Two spin-½ fermions in a double well, in one dimension

Two spin-½ fermions (ħ = m = 1) move in the continuum on the whole line, in the potential v(x) = −3.5/cosh²(x + 1.5) − 3/cosh²(x − 1.5). They have the softened dipolar repulsion w(r) = 2/(r² + 0.5625)^(3/2). E is the lowest singlet, and E′ the lowest triplet.

Bounds, including those on v, orbital energies and Onsager's cost, are rounded outwards (lower ones down, upper ones up). Gaps come from the printed numbers.

Cutting the line at ±6 with Neumann conditions can only lower E, and v ≥ −0.002 outside. With one or two particles out there, their repulsion dropped and the rest bounded as below, the energy is at least −2.465 − 0.002 = −2.467 or −2 × 0.002 = −0.004. So a lower bound for |x| < 6 holds on the whole line, up to −2.467.

Inside the cuts, orbitals 1 to 3 have energies of at least −2.465, −2.063, −0.915. Dropping w gives E ≥ −2 × 2.465 = −4.930.

Onsager: w is positive definite, so the two particles with countercharges 0.6 and 0.4 at −1.5 and 1.5 have energy ≥ 0, self-terms included. In place of their repulsion, v gains 0.6w(|x + 1.5|) + 0.4w(|x − 1.5|), at a cost of ½(2 + 0.6² + 0.4²)w(0) + 0.24w(3) ≤ 5.990. The new levels inside the cuts give E ≥ −2 × 0.935 − 5.990 = −7.860, worse than dropping w.

A preliminary trial state gives E ≤ −4.41. Bazley's inequality w ≥ P[P(w + c)⁻¹P]⁻¹P − c holds for any projection P and shift c > 0. If P keeps the orbital products with energy under the cutoff −4.41 + c, all others stay at or above −4.41, and a finite matrix gives the bound. For the orbitals (1,1) alone, ⟨w⟩ ≈ 2.554 would become 1/0.6514 − 0.2 ≈ 1.335 at c = 0.2. The cutoff −4.21 keeps (1,1) and (1,2), where 1/(w + 0.2) ≈ [[0.651, −0.484], [−0.484, 3.220]]. From unrounded entries and orbital energies, H becomes [[−3.4005, 0.2600], [0.2600, −4.3775]], which gives −4.443. The final trial state's main configurations in the first eight orbitals have these uncertified weights.
orbitals | energy | in that matrix's lowest state | in the final trial state
(1,2) | −2.465 − 2.063 = −4.528 | 0.9414 | 0.9086
(1,1) | −2 × 2.465 = −4.930 | 0.0586 | 0.0554
(2,2) | −2 × 2.063 = −4.126 | left out | 0.0248
(1,3) | −2.465 − 0.915 = −3.380 | left out | 0.0081
(2,3) | −2.063 − 0.915 = −2.978 | left out | 0.0022
(3,3) | −2 × 0.915 = −1.830 | left out | 0.0005
all others | – | under 0.0005 | 0.0004

Rayleigh–Ritz with walls at ±6 gives upper bounds, and gaps are relative to w's effect, 0.515.
c | cutoff | Neumann states | lower | upper | gap | time
0.2 | −4.21 | 2 | −4.45 | −4.31 | 27% | 30 ms
1.5 | −2.91 | 5 | −4.4165 | −4.4113 | 1.0% | 30 ms
3 | −1.41 | 15 | −4.41516 | −4.41462 | 0.10% | 30 ms
5 | 0.59 | 38 | −4.415076 | −4.415044 | 0.0062% | 30 ms
10 | 5.59 | 101 | −4.4150699 | −4.4150648 | 0.00099% | 40 ms
So −4.4150699 ≤ E ≤ −4.4150648. The trial state has ⟨w⟩ ≈ 0.109 and largest natural occupations 1.118, 0.880, 0.002, under 0.001, with 1.00 and 1.00 particles nearest to x = −1.5 and 1.5.

The same method encloses the other state.
state | bound without w (inside the cuts) | main orbitals and weight | lower | upper | minus E
lowest triplet | −4.528 | (1,2), 99% | −4.4123372 | −4.4123341 | [0.0027276, 0.0027358]

Other repulsions give:
w | E | E′ − E
0.2/(r² + 0.5625)^(3/2) | [−4.69066, −4.69064] | [0.17631, 0.17634]
0.5/(r² + 0.5625)^(3/2) | [−4.52653, −4.52652] | [0.03070, 0.03073]
1/(r² + 0.5625)^(3/2) | [−4.47597, −4.47596] | [0.00942, 0.00945]
3/(r² + 0.5625)^(3/2) | [−4.36337, −4.36336] | [0.00108, 0.00110]